Moment hierarchy for a compass–Heisenberg-type model on the bond-decorated diamond lattice, K = (1, 1), J = −0.2

Spins 1/2 with Pauli matrices σ = (X, Y, Z) sit on the infinite diamond lattice with an extra site on every bond. Its 3D cell has six sites (A1, A2, B1 to B3, C), and B2(0,−1,0) is B2 shifted by (0,−1,0) cells. Each cell's eight bonds form two symmetry classes:
class 1, K₁ = 1: x-bonds A1–B1, A1–B2, A1–B3; y-bonds A2–B1, A2–B2(0,−1,0), A2–B3(0,0,1) (making sheets)
class 2, K₂ = 1: x-bond A2–C; y-bond A1–C(1,0,0) (making three-site paths)
H = Σ K σᵞᵢσᵞⱼ + J Σ σᵢ·σⱼ counts each bond once, with J = −0.2. Here γ is the bond's own axis. Bound the ground-state energy per site, e.

Bounds and proved ranges are rounded outwards (lower ends down, upper ends up). Gaps and percentages come from the printed numbers.

Let k₁, k₂ be the means of ⟨σᵞσᵞ⟩ over each class and c₁, c₂ those of ⟨σ·σ⟩ over each class. Then e = k₁ + (1/3)k₂ − 0.2 c₁ − (1/15)c₂. A symmetry that permutes the bonds' axes permutes X, Y and Z with them, by a rotation that includes time reversal if the permutation is odd. One bond is diagonal in Bell states, with levels −0.4, −1.2, 0.8, 0.8. Term by term, e ≥ −(4/3) × 1.2 = −1.6000.

Any state bounds e from above. These repeat a unit along the given cell vectors, perhaps with commuting or disjoint gates on top, so that interval arithmetic can evaluate them on the infinite lattice.
optimized unit | repeated by | e ≤
six unentangled spins | (1,0,0) (0,1,0) (0,0,1) | −0.6960
six spins with 8 commuting gates exp(−iθSᶻSᶻ), one a bond, in local axes | (1,0,0) (0,1,0) (0,0,1) | −0.8340
one 16-site and one 8-site cluster | (2,0,1) (0,1,2) (0,1,0) | −0.8107
one 12-site cluster joined by three 4-site gates | (2,−1,0) (0,1,0) (0,0,1) | −0.8413

The matrix ⟨P†Q⟩ over any list of operators is positive semidefinite in every state. A ground state averaged over symmetries keeps its energy, so entries can be equated under translations and 12 point operations, and many vanish or coincide by spin symmetries and time reversal. Optimizing over the remaining entries, or moments, is a semidefinite program, whose dual certificate is verified in interval arithmetic. Lists are centred on A1, B1 and C, with 1 included, and reach is the sum of an operator's sites' distances from the centre, in bonds. For example, with A1, B1, C(1,0,0), B2 as sites 0 to 3, the matrix's real part includes
P \ Q | X₀ | X₁ | X₂ | iZ₀Y₂ | iZ₀Y₃
X₀ | 1 | k₁ | ⟨X₀X₂⟩ | k₂ | ⟨Y₀Y₃⟩
X₁ | k₁ | 1 | ⟨X₁X₂⟩ | 0 | 0
X₂ | ⟨X₀X₂⟩ | ⟨X₁X₂⟩ | 1 | −⟨Z₀Z₂⟩ | 0
iZ₀Y₂ | k₂ | 0 | −⟨Z₀Z₂⟩ | 1 | ⟨Y₂Y₃⟩
iZ₀Y₃ | ⟨Y₀Y₃⟩ | 0 | 0 | ⟨Y₂Y₃⟩ | 1

rung | operators added (how many at each centre) | moments | e ≥ | relative gap to −0.8413 | uncertified k₁, k₂, c₁, c₂ | seconds
1 | X, Y, Z to reach 1 (15+9+9); H's own bond strings to reach 1 (12+6+6) | 16 | −0.9432 | 12% | −0.71, −0.54, 0.08, 0.59 | <0.1
2 | X, Y, Z to reach 3 (63+45+45); H's own bond strings to reach 5 (60+42+42) | 380 | −0.9432 | 12% | −0.71, −0.54, 0.08, 0.59 | 0.2
3 | other Pauli strings on bonds to reach 3 (48+48+48) | 484 | −0.8946 | 6.3% | −0.65, −0.56, 0.13, 0.40 | 0.2
4 | products of spins two steps apart to reach 2 (90+63+63) | 1018 | −0.8794 | 4.5% | −0.66, −0.55, 0.05, 0.41 | 0.7
5 | three-spin products to reach 2 (162+27+27) | 1153 | −0.8736 | 3.8% | −0.65, −0.54, 0.06, 0.41 | 1
6 | X, Y, Z to reach 4 (99+99+99); other Pauli strings on bonds to reach 5 (120+84+84); products of spins two steps apart to reach 4 (198+171+171); three-spin products to reach 3 (270+189+189) | 4210 | −0.8628 | 2.6% | −0.65, −0.53, 0.06, 0.40 | 19
Three-spin products live on connected triples.

Starting from rung 5's −0.8736, each group of operators is either dropped or extended by one shell, and the extensions' gains were used to choose rung 6:
operators | e ≥ if dropped | next reach (how many) | moments | e ≥ if extended
X, Y, Z | −0.8796 | 4 (99+99+99) | 1693 | −0.8694
H's own bond strings | −0.8754 | 7 (96+96+96) | 1840 | −0.8717
other Pauli strings on bonds | −0.8788 | 5 (120+84+84) | 1647 | −0.8705
products of spins two steps apart | −0.8809 | 4 (198+171+171) | 2486 | −0.8676
three-spin products | −0.8794 | 3 (270+189+189) | 1447 | −0.8701
Dropping products of spins two steps apart costs most, 0.0073 or 23% of that rung's gap. Of the extensions that were run, that of products of spins two steps apart gains most, 0.006 or 19% of that rung's gap.

Rung 6 raises the −1.6000 found by hand to −0.8628, with a separate certificate that isn't printed. So −0.8628 ≤ e ≤ −0.8413, which is 0.1453 to 0.1668 below the unentangled state's −0.6960. Diagonalizing 12 sites with periods (2,−1,0) (0,1,0) (0,0,1) gives an uncertified −0.8695, which the lower bound rules out for the infinite lattice. Minimizing and maximizing a mean under rung 5 and e ≤ −0.8413 bounds it too.
symmetry-averaged mean | rung 6, uncertified | best trial state | proved range
k₁ | −0.648 | −0.631 | −0.704 to −0.550
k₂ | −0.527 | −0.508 | −0.657 to −0.330
c₁ | 0.063 | 0.074 | not run
c₂ | 0.404 | 0.394 | −0.260 to 0.698

At other values of J, rung 5 and a state with commuting gates, its repeating unit and angles chosen afresh for each row, give these bounds, beside the rung's uncertified means:
J | e ≥ | e ≤ | relative gap | k₁ | k₂ | c₁ | c₂
−0.8 | −1.2801 | −1.2513 | 2.3% | −0.28 | −0.31 | 0.85 | 0.81
−0.6 | −1.0668 | −1.0282 | 3.8% | −0.35 | −0.37 | 0.74 | 0.72
−0.4 | −0.9319 | −0.8875 | 5.0% | −0.59 | −0.55 | 0.26 | 0.36
0 | −0.8598 | −0.8164 | 5.3% | −0.68 | −0.54 | −0.68 | −0.54
0.2 | −1.2093 | −1.1546 | 4.7% | −0.66 | −0.54 | −1.33 | −1.51
0.6 | −1.9595 | −1.8700 | 4.8% | −0.64 | −0.55 | −1.41 | −1.47